The magnetization curve of a spin-(1, ½, ½, ½) Heisenberg strip with four sites, one triangle and one hexagon per cell

Each cell n ∈ ℤ has spins aₙ, bₙ, cₙ and dₙ of lengths 1, ½, ½ and ½ (ħ = 1), and

H = H₀ − h Sᶻ_total, with H₀ = Σₙ [0.25 (aₙ·bₙ + bₙ·aₙ₊₁ + aₙ·dₙ + cₙ·aₙ₊₁ + dₙ·cₙ₊₁) + bₙ·bₙ₊₁].

Bound M, the ground state's Sᶻ per cell, for h ≥ 0.

Bounds on energies, M and h are rounded outwards (lower ones down, upper ones up). Widths come from the printed bounds.

Let e(h) be the ground-state energy per cell. At h = 2.4, the translates of

K = 0.25 a₂·b₂ + 0.25 b₁·a₂ + 0.25 a₂·d₂ + 0.25 c₁·a₂ + b₁·b₂ + 0.25 d₁·c₂ − 2.4 aᶻ₂ − 1.2 bᶻ₁ − 1.2 bᶻ₂ − 1.2 cᶻ₁ − 1.2 cᶻ₂ − 1.2 dᶻ₁ − 1.2 dᶻ₂

add up to H. The lowest sectors of K begin at −3.3875 for total Sᶻ = 1 (41 states), −4.3375 for 2 (22), −5.2375 for 3 (7) and −5.1875 for 4 (1). So e(2.4) ≥ −5.2375.

Below, L ≤ e comes in the same way from clusters of up to ten spins, with optimized weights. These are separate certificates, which are not printed, and L(2.4) = −5.221 improves on the bound from K. A matrix-product state with ⟨H₀⟩ ≤ ε and magnetization m (both rounded safely) gives e ≤ U = ε − hm, rounded up. Reversing all spins shows that M ≥ 0 for h > 0. A ground state at h is a trial state at h′, so (h′ − h)M ≤ U(h) − L(h′), and the best h′ on each side gives the last column. A cluster certificate proves M = 2.5 for h > 2.501.

h | ε | m | U | L | proved M
0 | −0.9805 | 0 | −0.9805 | −1.066 | within ±0.59
0.2 | −0.9774 | 0.0306 | −0.9835 | −1.097 | 0 to 1.17
0.4 | −0.7213 | 1 | −1.1213 | −1.222 | 0.13 to 1.64
0.6 | −0.4446 | 1.5227 | −1.3582 | −1.448 | 0.68 to 2.12
0.8 | −0.1214 | 2.0269 | −1.7429 | −1.802 | 1.47 to 2.18
1 | −0.0976 | 2.0533 | −2.1509 | −2.212 | 1.75 to 2.20
1.2 | −0.067 | 2.0812 | −2.5644 | −2.63 | 1.90 to 2.22
1.4 | −0.028 | 2.1112 | −2.9836 | −3.055 | 1.96 to 2.24
1.6 | 0.0215 | 2.1441 | −3.409 | −3.488 | 2.00 to 2.27
1.8 | 0.0849 | 2.1813 | −3.8414 | −3.921 | 2.03 to 2.30
2 | 0.1684 | 2.2253 | −4.2822 | −4.355 | 2.07 to 2.35
2.2 | 0.2859 | 2.2811 | −4.7325 | −4.788 | 2.10 to 2.39
2.4 | 0.4839 | 2.3668 | −5.1964 | −5.221 | 2.14 to 2.46
2.6 | 0.8125 | 2.5 | −5.6875 | −5.6875 | 2.5

The trial magnetization rises at every step of this grid until it saturates.

At h = 1.2, the rows 0.8 and 2.4 give (−1.802 + 2.5644)/0.4 ≤ M ≤ (−2.5644 + 5.221)/1.2. That interval depends on the cluster (a run of sites in the order a₁, b₁, c₁, d₁, a₂, …) as follows.

best of up to three clusters of each length, by the sum of both L | L(0.8) | L(2.4) | M(1.2) | width, as a part of saturation | time
b₁…d₂ | −2.038 | −5.2375 | 1.31 to 2.23 | 37% | 0.06 s
a₁…d₂ | −2.038 | −5.238 | 1.31 to 2.23 | 37% | 0.1 s
b₁…b₃ | −1.803 | −5.221 | 1.90 to 2.22 | 13% | 0.3 s
first table (up to 10 spins) | −1.802 | −5.221 | 1.90 to 2.22 | 13% | 0.8 s

The rounded table can't prove an exactly flat plateau, but it limits how wide one can be. A state of magnetization M has ⟨H₀⟩ ≥ L + hM for every row of the first table. To be a ground state it must lie at or below every trial energy, which is possible only between the fields listed here for chosen values of M.

M | ⟨H₀⟩ ≥ | lowest h | highest h
1/2 | −0.997 | 0 | (−0.4446 + 0.997)/(1.5227 − 0.5) ≤ 0.55
3/2 | −0.548 | (−0.548 + 0.7213)/(1.5 − 1) ≥ 0.34 | (−0.1214 + 0.548)/(2.0269 − 1.5) ≤ 0.81